Bounds from closed walks for the Hubbard model on the strained honeycomb lattice at n = 1

Spin-½ electrons move on an infinite two-dimensional lattice with sites A and B in each cell. Each cell's bonds, with the far end's cell offset in brackets, are of two types:
  α (zigzag chains): B–A(1,0), B–A(0,1), with t = 1
  β (between chains): A–B, with t = 1.5
Each site has three bonds.

  H = −Σ_bonds t T_ij + Σ_sites U d_i,

with T_ij = Σ_σ (c†_iσ c_jσ + h.c.), n_i = n_i↑ + n_i↓ and d_i = n_i↑ n_i↓. Here U = 6. There is n = 1 electron per site, and e is the ground-state energy per site. What do closed walks prove about e and ⟨d⟩?

Bounds are rounded outwards (lower ones down, upper ones up). Gaps come from the printed bounds, as does the percentage after “at least”, which is rounded down.

The Langer–Mattis bound. The lattice is bipartite, with A on one side and B on the other, so averaging over particle–hole conjugation makes every ⟨n_iσ⟩ = ½. Then b_iσ = (2n_i,−σ − 1)c_iσ has {b, b†} = 1 and ⟨{c, b†}⟩ = 0, so c and b obey Pauli's principle as two orbitals would. Since d = (c†b + b†c)/4 + n_σ/2, H is quadratic in them apart from U/4 per site, and a level ε of the hopping matrix gives the block [[ε, 0.75], [0.75, 0]] for each spin. Filling the negative levels gives
  e ≥ 1.5 − avg √(ε² + 2.25),
where avg is the mean over that matrix's spectrum. The Fermi sea in a staggered magnetic field ±Δ has ⟨d_i⟩ = ¼ − m_i², m_i being its staggered shift of ⟨n_i↑⟩. With |U|m² ≥ 2Δm − Δ²/|U|,
  e ≤ 1.5 + Δ²/6 − avg √(ε² + Δ²).

At wave vector k the levels solve ε² − 4.25 − 3 cos k₁ − 3 cos k₂ − 2 cos(k₁ − k₂) = 0. Let w count the walks of j steps to each site, weighted by the product of their t. Then Σw², averaged over the start, is M_2j = avg ε^2j.
  From A (and likewise B), by j:
    1: 1.5 on B; 1 on B(−1,0), B(0,−1). Σw² = 4.25.
    2: 4.25 on A; 1.5 on A(−1,0), A(0,−1), A(0,1), A(1,0); 1 on A(−1,1), A(1,−1). Σw² = 29.0625.
    3: 9.375 on B; 7.5 on B(−1,0), B(0,−1); 3 on B(−1,−1), B(−1,1), B(1,−1); 2.25 on B(0,1), B(1,0); 1.5 on B(−2,0), B(0,−2); 1 on B(−2,1), B(1,−2). Σw² ≈ 244.02.
    4: 29.0625 on A; 15.75 on A(−1,0), A(0,−1), A(0,1), A(1,0); 13 on A(−1,1), A(1,−1); 4.5 on A(−1,−1), A(1,1); 3 on A(−2,1), A(−1,2), A(1,−2), A(2,−1); 2.25 on A(−2,0), A(0,−2), A(0,2), A(2,0); 1 on A(−2,2), A(2,−2). Σw² ≈ 2273.6.
Carried on to j = 6, this gives M_2 = 4.25, M_4 = 29.0625, M_6 ≈ 244.02, M_8 ≈ 2273.6, M_10 ≈ 22488 and M_12 ≈ 231080. Numbers marked ≈ are rounded from exact fractions, which the later steps use.

In x = ε², the square root has negative even derivatives and positive odd ones. So Gauss's quadrature overestimates its mean, and Radau's, with an extra node at x = 0, underestimates it.
  One Gauss node, at M_2: e ≥ 1.5 − √(4.25 + 2.25) ≥ −1.0496.
  One Radau node, at M_4/M_2 = 465/68 with weight M_2²/M_4 = 289/465, and Δ = 2.4: 1.5 + 0.96 − (176/465) × 2.4 − (289/465)√(465/68 + 5.76) gives e ≤ −0.6543.
More nodes are zeros of the orthogonal polynomials P_(j+1) = εP_j − a_j P_(j−1), with a_j = 4.25, 44/17, 3079/748, 81515/33869, ≈3.6175, ≈2.8123. An equation with ≈ has rounded coefficients, and the nodes solve the exact one. Each sum is of weight × square root, and its bound is certified from unrounded values.
  Gauss, to M_6: 176x² − 1928x + 3079 = 0 at 1.94086 and 9.01368; 0.67352 × 2.04716 + 0.32648 × 3.35614 ≈ 2.47452, so e ≥ −0.9746.
  Radau, to M_8, Δ = 2.3: x² − 13.361x + 33.952 ≈ 0 at 3.41281 and 9.94850; 0.18347 × 2.30000 + 0.59263 × 2.95005 + 0.22390 × 3.90365 ≈ 3.04430, so e ≤ −0.6626.
  Gauss, to M_10: x³ − 16.979x² + 73.58x − 63.285 ≈ 0 at 1.13969, 5.23798 and 10.60111; 0.44551 × 1.84111 + 0.39827 × 2.73642 + 0.15622 × 3.58484 ≈ 2.47009, so e ≥ −0.9701.
  Radau, to M_12, Δ = 2.3: x³ − 19.791x² + 111.16x − 158.77 ≈ 0 at 2.18368, 6.61324 and 10.99413; 0.11034 × 2.30000 + 0.48469 × 2.73380 + 0.28778 × 3.45011 + 0.11719 × 4.03536 ≈ 3.04460, so e ≤ −0.6629.
Walks of 16 steps give −0.9697 ≤ e ≤ −0.6629, and of 24 or 32 steps give −0.9696 ≤ e ≤ −0.6629, in <0.1 s. By Radau's rule the lower formula is at most −0.9695.

Anderson's bound instead spreads one cell of H − μN over equivalent terms of an operator h on the sites A01 B01 A02 B10 A11 B11, numbered from 1, and takes its lowest level over all particle numbers. Sites are named by position, so B10 is site B of cell (1,0). The best weights, at μ = 3.01, round to
  h = −0.92(T_23 + T_45)/2 − 1.08 T_25 − 1.5(T_12 + T_56)/2 + 1.39(d_1 + d_6)/2 + 10.65(d_2 + d_5)/2 − 0.04(d_3 + d_4)/2 − 0.7(n_1 + n_6)/2 − 5.33(n_2 + n_5)/2 + 0.01(n_3 + n_4)/2.
With 0, 1, 2, … electrons the lowest levels are about 0.00, −3.95, −6.68, −7.37, −7.943, −7.963, −7.988, −7.972, −7.962, −7.39, −6.71, −3.99, −0.04. The proved minimum gives e ≥ [−7.9884 + 3.01 × 2]/2 = −0.9842.
Below, U varies, and the best bounds' gap is relative to |upper bound|.
U | Langer–Mattis | cluster | upper bound | gap
1.5 | −1.5552 | −1.7147 | −1.5025 | 3.5%
3 | −1.3083 | −1.4222 | −1.1328 | 15%
6 | −0.9696 | −0.9842 | −0.6629 | 46%
12 | −0.6131 | −0.5362 | −0.3478 | 54%
24 | −0.3391 | −0.2627 | −0.1762 | 49%
The cluster is better at U = 12 and 24. At large U the two formulas tend to −8.5/|U| and −4.25/|U|.

At U = 6, a matrix-product state of bond dimension 120 on independent strips improves the upper bound to −0.7730, so at least 35% of the gap between the two 32-step bounds lies on the upper side. Thus −0.9696 ≤ e ≤ −0.7730. The lower bound comes from walks of 32 steps, by a separate certificate that is not shown. Since e is concave in U with slope ⟨d⟩, the chord to U = 12 gives ⟨d⟩ ≥ (−0.5362 + 0.7730)/6 ≥ 0.039, and that to U = 1.5 gives ⟨d⟩ ≤ (−0.7730 + 1.5552)/4.5 ≤ 0.174. Uncertified, the lower formula's slope is 0.088, and the best trial state has 0.092.